Certifying the spin gap of a C₁₂H₁₀ hydrocarbon with two pentagons in the Pariser–Parr–Pople model

The molecule is C₁₂H₁₀, with the SMILES C=CC1=CC(C=C)=C2C=CC=C12. Its 12 carbons, numbered in that order, have one π orbital each, and the 13 bonds are 1–2–…–7, 8–9–10–11–12, 3–12, 5–8 and 8–12. The Hamiltonian is H = −Σ tᵢⱼhᵢⱼ + U Σ nᵢ↑nᵢ↓ + Σ Vᵢⱼ(nᵢ − 1)(nⱼ − 1), where hᵢⱼ = Σσ (c†ᵢσ cⱼσ + h.c.) hops along a bond. The hopping tᵢⱼ is 2.6 eV on 1–2 and 6–7, 2.2 eV on 2–3, 5–6 and 8–12, and 2.4 eV on the other bonds, with U = 11.26 eV. The geometry is idealized as flat, with bonds of 1.4 Å, regular rings, radial bonds from the rings and 120° angles in the chains; 1–2–3–12 and 8–5–6–7 are trans. The last sum has each pair of atoms once. At r Å apart, Vᵢⱼ is Ohno's form U/√(1 + (Ur/14.4)²) rounded to 0.01 eV, which at the shortest distances gives 7.59 eV at 1.40 Å, 5.54 eV at 2.265 Å and 5.25 eV at 2.425 Å.

For 12 π electrons in this finite lattice model, E(S) is the lowest energy with total spin S. Which spin lies lowest, and by how much?

Bounds are rounded outwards (lower ones down, upper ones up). Gaps and ratios come from the rounded numbers.

The Hückel levels are −5.796, −3.896, −3.762, −2.222, −1.931, −1.023, 0, 2.101, 2.936, 3.730, 4.906 and 4.957 eV, so 12 free electrons close a shell below a gap of 1.023 eV. Atom by atom, the frontier orbitals are (0.11, 0.04, −0.11, −0.53, −0.11, 0.04, 0.11, 0.45, −0.10, −0.49, −0.10, 0.45) at −1.023 eV and (0.36, 0, −0.43, 0, 0.43, 0, −0.36, 0, −0.43, 0, 0.43, 0) at 0 eV. The odd ring on atoms 3, 4, 5, 8 and 12 puts the graph outside Lieb's theorem. The table has the first four of the seven possible spins.

S | multiplets | free electrons | E(S) ≤ (Lanczos vector)
0 | 226,512 | −37.26 | −26.396
1 | 382,239 | −36.24 | −25.861
2 | 196,625 | −32.21 | −22.469
3 | 44,044 | −27.05 | −18.712

The trial states suggest Δ = E(1) − E(0) ≈ 0.535 eV, but a positive lower bound on Δ needs a lower bound on E(1) above −26.396 eV. We minimize ⟨H⟩ over moments for which ⟨A†B⟩ is a positive semidefinite matrix, and verify the dual solution in interval arithmetic. The sector enters as ⟨A†Z⟩ = 0 for Z = Σnᵢ − 12 and the total Sᶻ − S and S⁺, which annihilate a multiplet's top state. Moments are averaged over the symmetry (1↔7, 2↔6, 3↔5, 8↔12, 9↔11). Rung 0 draws A and B from 1, cᵢσ, nᵢ, nᵢ↑nᵢ↓, cᵢ↑cᵢ↓ and the spins Sᵢ, and each later rung adds a family, all together with adjoints, spin-rotated images and i ↔ j.

rung | added | moments | seconds | E(0) ≥ | E(1) ≥ | Δ ≥ | Δ ≤
0 | – | 261 and 474 | 0.4 | −36.623 | −36.166 | −9.770 | 10.762
1 | nᵢ↓cᵢ↑ on the 12 atoms | 364 and 680 | 0.6 | −31.601 | −30.735 | −4.339 | 5.740
2 | c†ᵢσ cⱼσ′ and cᵢσ cⱼσ′ on the 13 bonds | 850 and 1972 | 9.9 | −29.009 | −27.795 | −1.399 | 3.148
3 | Sᶻᵢcⱼ↑ + S⁻ᵢcⱼ↓ on the 13 bonds | 1236 and 2744 | 16 | −28.316 | −27.365 | −0.969 | 2.455
4 | nᵢcⱼ↑ on the 13 bonds | 1870 and 4030 | 44 | −27.925 | −26.958 | −0.562 | 2.064

No rung proves Δ > 0: the last leaves 1.097 eV between the bounds on E(1), which is 2.1 times the expected gap. The differences of each rung's two lower bounds, 0.866, 1.214, 0.951 and 0.967 eV from rung 1 on, are only estimates. At rung 2, a rotation-invariant mixture with only ⟨S²⟩ ≥ 2 has 850 moments and gives E(1) ≥ −28.811 eV, a loss of 1.016 eV. Keeping Sᶻ = 1 but dropping the condition on S⁺ gives −27.804 eV, a loss of 0.009 eV.

Some uncertified moments at rung 4, beside the symmetry-averaged trial states', are:

moment | S = 0, optimum | S = 0, trial | S = 1, optimum | S = 1, trial
⟨Sᶻ₁⟩ | 0.000 | 0.000 | 0.096 | 0.071
⟨Sᶻ₂⟩ | 0.000 | 0.000 | −0.014 | −0.028
⟨Sᶻ₃⟩ | 0.000 | 0.000 | 0.101 | 0.116
⟨Sᶻ₄⟩ | 0.000 | 0.000 | 0.126 | 0.119
⟨Sᶻ₈⟩ | 0.000 | 0.000 | 0.088 | 0.107
⟨Sᶻ₉⟩ | 0.000 | 0.000 | 0.118 | 0.105
⟨Sᶻ₁₀⟩ | 0.000 | 0.000 | 0.098 | 0.139
⟨h₁₂⟩ | 1.711 | 1.763 | 1.643 | 1.740
⟨h₂₃⟩ | 0.750 | 0.669 | 0.815 | 0.699
⟨h₃₄⟩ | 1.145 | 1.196 | 1.077 | 1.100
⟨h₃,₁₂⟩ | 0.992 | 0.932 | 0.972 | 1.000
⟨h₈₉⟩ | 1.091 | 0.983 | 1.083 | 1.182
⟨h₈,₁₂⟩ | 0.859 | 1.090 | 0.796 | 0.525
⟨h₉,₁₀⟩ | 1.197 | 1.252 | 1.146 | 1.124
electrons per orbital at −2.222 | 1.929 | 1.931 | 1.894 | 1.890
electrons per orbital at −1.931 | 1.870 | 1.820 | 1.743 | 1.912
electrons per orbital at −1.023 | 1.470 | 1.924 | 1.183 | 1.042
electrons per orbital at 0.000 | 0.606 | 0.229 | 0.971 | 1.016